Necessary and sufficient conditions for the Gaussian shell of radius 2 to bind

In the continuum in three dimensions, H = −∇² − g v(r) (ħ = 1, mass ½), with v(r) = e^(−(r − 2)²). For angular momenta ℓ = 0, 1, 3, 4, 6, 7 and 15, bound the coupling at which the first bound state appears.

Bounds and their coefficients are rounded outwards (lower bounds down, sufficient couplings up). The table of lower bounds and the errors come from the printed numbers.

With t = ln r and λ = ℓ + ½, a sector binds exactly when some w(t), which stands for √r times the radial function, has ∫(w′² + λ²w²) dt < g∫q w² dt, where q = r²v. Hölder's inequality and the sharp Sobolev inequality on the line then require g^p I(p) ≥ C(2λ)^(2p−1), with I(p) = ∫q^p dt and C = p^p Γ(p)²/((p − 1)^(p−1) Γ(2p)) (Glaser–Martin–Grosse–Thirring). p = 1 is Bargmann's condition.

I(1) = ∫ r e^(−(r − 2)²) dr ≈ 3.54577, so g ≥ 0.56405λ
I(5/4) = ∫ r^(3/2) e^(−5(r − 2)²/4) dr ≈ 4.65603, so g ≥ 0.75326λ^(6/5)
I(3/2) = ∫ r²e^(−3(r − 2)²/2) dr ≈ 6.27120, so g ≥ 0.75095λ^(4/3)
I(2) = ∫ r³e^(−2(r − 2)²) dr ≈ 11.9065, so g ≥ 0.66927λ^(3/2)
I(3) = ∫ r⁵e^(−3(r − 2)²) dr ≈ 47.2436, so g ≥ 0.53414λ^(5/3)
I(4) = ∫ r⁷e^(−4(r − 2)²) dr ≈ 199.875, so g ≥ 0.45635λ^(7/4)
I(6) = ∫ r¹¹e^(−6(r − 2)²) dr ≈ 3914.51, so g ≥ 0.37582λ^(11/6)
p → ∞ is Hardy's bound. q peaks at r ≈ 2.41, where dq/dr = 2r(1 + 2r − r²)e^(−(r − 2)²) vanishes, and q ≤ 4.9096 gives g ≥ 0.20368λ².

The resulting lower bounds on g are:
ℓ | p = 1 | 5/4 | 3/2 | 2 | 3 | 4 | 6 | ∞
0 | 0.282 | 0.3278 | 0.298 | 0.236 | 0.168 | 0.135 | 0.105 | 0.0509
1 | 0.846 | 1.225 | 1.2894 | 1.229 | 1.04 | 0.927 | 0.790 | 0.458
3 | 1.97 | 3.38 | 3.99 | 4.382 | 4.30 | 4.08 | 3.73 | 2.49
4 | 2.53 | 4.57 | 5.57 | 6.38 | 6.551 | 6.34 | 5.92 | 4.12
6 | 3.66 | 7.11 | 9.10 | 11.0 | 12.092 | 12.075 | 11.62 | 8.60
7 | 4.23 | 8.45 | 11.0 | 13.7 | 15.34 | 15.511 | 15.10 | 11.4
15 | 8.74 | 20.1 | 29.0 | 40.8 | 51.4 | 55.2 | 57.18 | 48.9

Martin's s-wave condition is g² ∫v dr ∫r²v dr ≥ 1. Here ∫v dr ≈ 1.76831 and ∫r²v dr ≈ 7.97570, so g ≥ 0.266.

Any trial w gives a sufficient coupling, the left side's integral over the right's. Calogero's has a kink at r = R, and the Sobolev optimizers are smooth.
ℓ = 0: √min(r/R, R/r) with R = 2.3 gives 1/2.8177, or 0.355. √sech(ln(r/2.2)) gives (3π/8)/3.38186, or 0.349.
ℓ = 1: min(r/R, R/r)^(3/2) with R = 2.3 gives 3/1.9556, or 1.54. √sech(3 ln(r/2.3)) gives (9π/8)/2.71828, or 1.3002.
ℓ = 3: min(r/R, R/r)^(7/2) with R = 2.4 gives 7/1.1662, or 6.01. sech(7 ln(r/2.3)/2) gives (28/3)/2.09398, or 4.458.
ℓ = 4: min(r/R, R/r)^(9/2) with R = 2.4 gives 9/0.96135, or 9.37. sech²(9 ln(r/2.3)/4) gives (72/5)/2.16992, or 6.637.
ℓ = 6: min(r/R, R/r)^(13/2) with R = 2.4 gives 13/0.70506, or 18.5. sech²(13 ln(r/2.4)/4) gives (104/5)/1.70139, or 12.226.
ℓ = 7: min(r/R, R/r)^(15/2) with R = 2.4 gives 15/0.62048, or 24.2. sech³(5 ln(r/2.3)/2) gives (192/7)/1.75794, or 15.603.
ℓ = 15: min(r/R, R/r)^(31/2) with R = 2.4 gives 31/0.31239, or 99.3. sech⁵(31 ln(r/2.4)/10) gives (15872/231)/1.19699, or 57.403.

A validated node count gives the true thresholds, and relative errors are measured from the middle of its interval. The table has them for the better upper bound and for the best finite p above. Its last columns share out the latter's loss, unless that is negligible, between the two inequalities, in the true state (uncertified).
ℓ | between | upper bound's error | p | its error | Hölder's share | Sobolev's
0 | 0.33248 and 0.33249 | 5.0% | 5/4 | 1.4% | 78% | 22%
1 | 1.29784 and 1.29785 | 0.18% | 3/2 | 0.65% | 83% | 17%
3 | 4.4317 and 4.4318 | 0.59% | 2 | 1.1% | 68% | 32%
4 | 6.6036 and 6.6037 | 0.51% | 3 | 0.80% | 66% | 34%
6 | 12.1628 and 12.1629 | 0.52% | 3 | 0.58% | 66% | 34%
7 | 15.5514 and 15.5515 | 0.33% | 4 | 0.26% | 69% | 31%
15 | 57.3052 and 57.3053 | 0.17% | 6 | 0.22% | 60% | 40%